The number of promoted electrons in BeH₃⁻ from density matrices under an energy cap

BeH₃⁻ is trigonal planar, in the yz plane with one bond along z. It has Be–H = 1.42 Å. Ĥ is the Coulomb Hamiltonian of 6 electrons (2 more are frozen) in 7 orbitals: 2a₁′² 1e′⁴ of Hartree–Fock (RHF) in aug-cc-pVDZ, and the 4 virtual combinations closest to the ANO-RCC-MB space. Its rounded integrals define a finite-basis problem, not the continuum one. Energies are in mEh, with totals counted from E(RHF) = −16.343 Eh. The Fock levels are 2a₁′ −270 (59% on H), 1e′ −162 (59% on H), 1a₂″ 357 (100% on Be), 3a₁′ 725 (59% on Be) and 2e′ 760 (59% on Be). Percentages are uncertified weights of orbitals on sets of like atoms and, below, of vectors in excitations i → a of the RHF determinant (only the largest are listed).

ψ is the lowest of 152 ¹A₁ states (in C₂v), and A is the number of promoted electrons, the total occupation of the orbitals that RHF leaves empty. Operators are projected on these states. Enclose ⟨A⟩ in ψ by semidefinite programs over the 245 elements of the one- and two-electron density matrices, given the electron number N, the spin S and an upper bound U on the energy. Bounds are rounded outwards. Widths are taken from the printed bounds; other table entries, intermediate steps and diagnostics use unrounded values.

The one-electron matrix of A has the rounded eigenvalues 0 (×3), 1 (×4). Filling the unrounded ones from either end with 3 pairs gives A₋ = 0 ≤ A ≤ A₊ = 6. Every state has ⟨O†O⟩ ≥ 0 for O ~ aa (D), a†a† (Q) and a†a (G), and ⟨O†O + OO†⟩ ≥ 0 for aaa (T1) and a†aa (T2). For O ~ a†a that keep its spin and spatial symmetry, the eigenstate ψ also obeys 7 Brillouin equations ⟨[Ĥ, O]⟩ = 0 (B) and, being the lowest, stability, ⟨[O†, [Ĥ, O]]⟩ ≥ 0 (St). So ⟨A⟩ lies between the extremes of A over all density matrices that pass these tests and have ⟨Ĥ⟩ ≤ U; no gap is needed. With U = −34.72, from full CI, verified dual solutions give these intervals, whose widths are in units of 0.0591, the distance from RHF's 0 to the uncertified true 0.0591:
conditions | largest block | seconds | energy ≥ | ⟨A⟩ | width
D and occupations ≤ 2 | 14 | 0.32 | −1116 | [A₋, 2.55] | 43
DQ | 14 | 0.40 | −74 | [0.00, 0.70] | 12
DQG | 21 | 0.72 | −41.6 | [0.02, 0.16] | 2.4
DQG + B | 21 | 0.74 | −41.6 | [0.02, 0.16] | 2.4
DQG + T1 + T2 | 124 | 12 | −34.789 | [0.054, 0.066] | 0.20
DQG + T1 + T2 + B | 124 | 13 | −34.789 | [0.054, 0.066] | 0.20

B removes under 3% of the DQG width. It cannot raise the energy bound, since the relaxed set is closed under orbital rotations. T1 and T2 take the distance from that bound to U from 6.88 to 0.069, for which a square-root law predicts a width of 0.14×√(0.069/6.88) ≈ 0.014; it is 0.012. Keeping occupations between 0 and 2, DQG + B gives [0.02, 0.29] without D, [0.02, 0.20] without Q and [0.00, 0.70] without G.

On states of this N and S, with the squares O†O sorted by O's spin, the DQG certificates read, with rounded multipliers, A − 0.02 ⪰ 0.00266(U − Ĥ) + squares, whose mean in ψ includes 36% from triplet G, 26% from singlet G and 16% from singlet D; and 0.16 − A ⪰ 0.00716(U − Ĥ) + squares, whose mean in ψ includes 26% from singlet D, 24% from singlet G and 23% from triplet G. DQG's extreme one-electron density matrices (uncertified) differ most in:
element | of A | at the minimum | in ψ | at the maximum
1e′ (one orbital) | 0 | 1.991 | 1.980 | 1.946
2a₁′ | 0 | 1.991 | 1.982 | 1.951
3a₁′ | 1 | 0.009 | 0.022 | 0.047
2a₁′–3a₁′ | 0 | 0.011 | 0.015 | 0.048
The minimum has |⟨[Ĥ, O]⟩| = 8.0 for the rotation of 2a₁′ into 3a₁′, and a violated doublet T2 condition, led by a†(1e′) a(2a₁′) a(3a₁′). The maximum has |⟨[Ĥ, O]⟩| = 13 for the rotation of 2a₁′ into 3a₁′, and a violated doublet T2 condition, led by a†(2a₁′) a(2a₁′) a(1a₂″).

Looser caps give these intervals, beside the extremes over genuine states under the same cap:
cap U | all ¹A₁ states (uncertified) | DQG | DQG + B | DQG + B + St
none | – | [A₋, A₊] | [A₋, A₊] | [A₋, 4.17]
0 (RHF) | [0.00, 0.26] | [A₋, 0.36] | [A₋, 0.36] | [A₋, 0.36]
−33.8 (CISD) | [0.041, 0.081] | [0.02, 0.17] | [0.02, 0.17] | [0.02, 0.17]
−34.72 (full CI) | [0.0581, 0.0602] | [0.02, 0.16] | [0.02, 0.16] | [0.02, 0.16]

With no cap, B and St leave 70% of DQG's interval, and B alone 100%. Every other configuration has A ≥ 1, so the RHF determinant has a weight of at least 0.934 in ψ.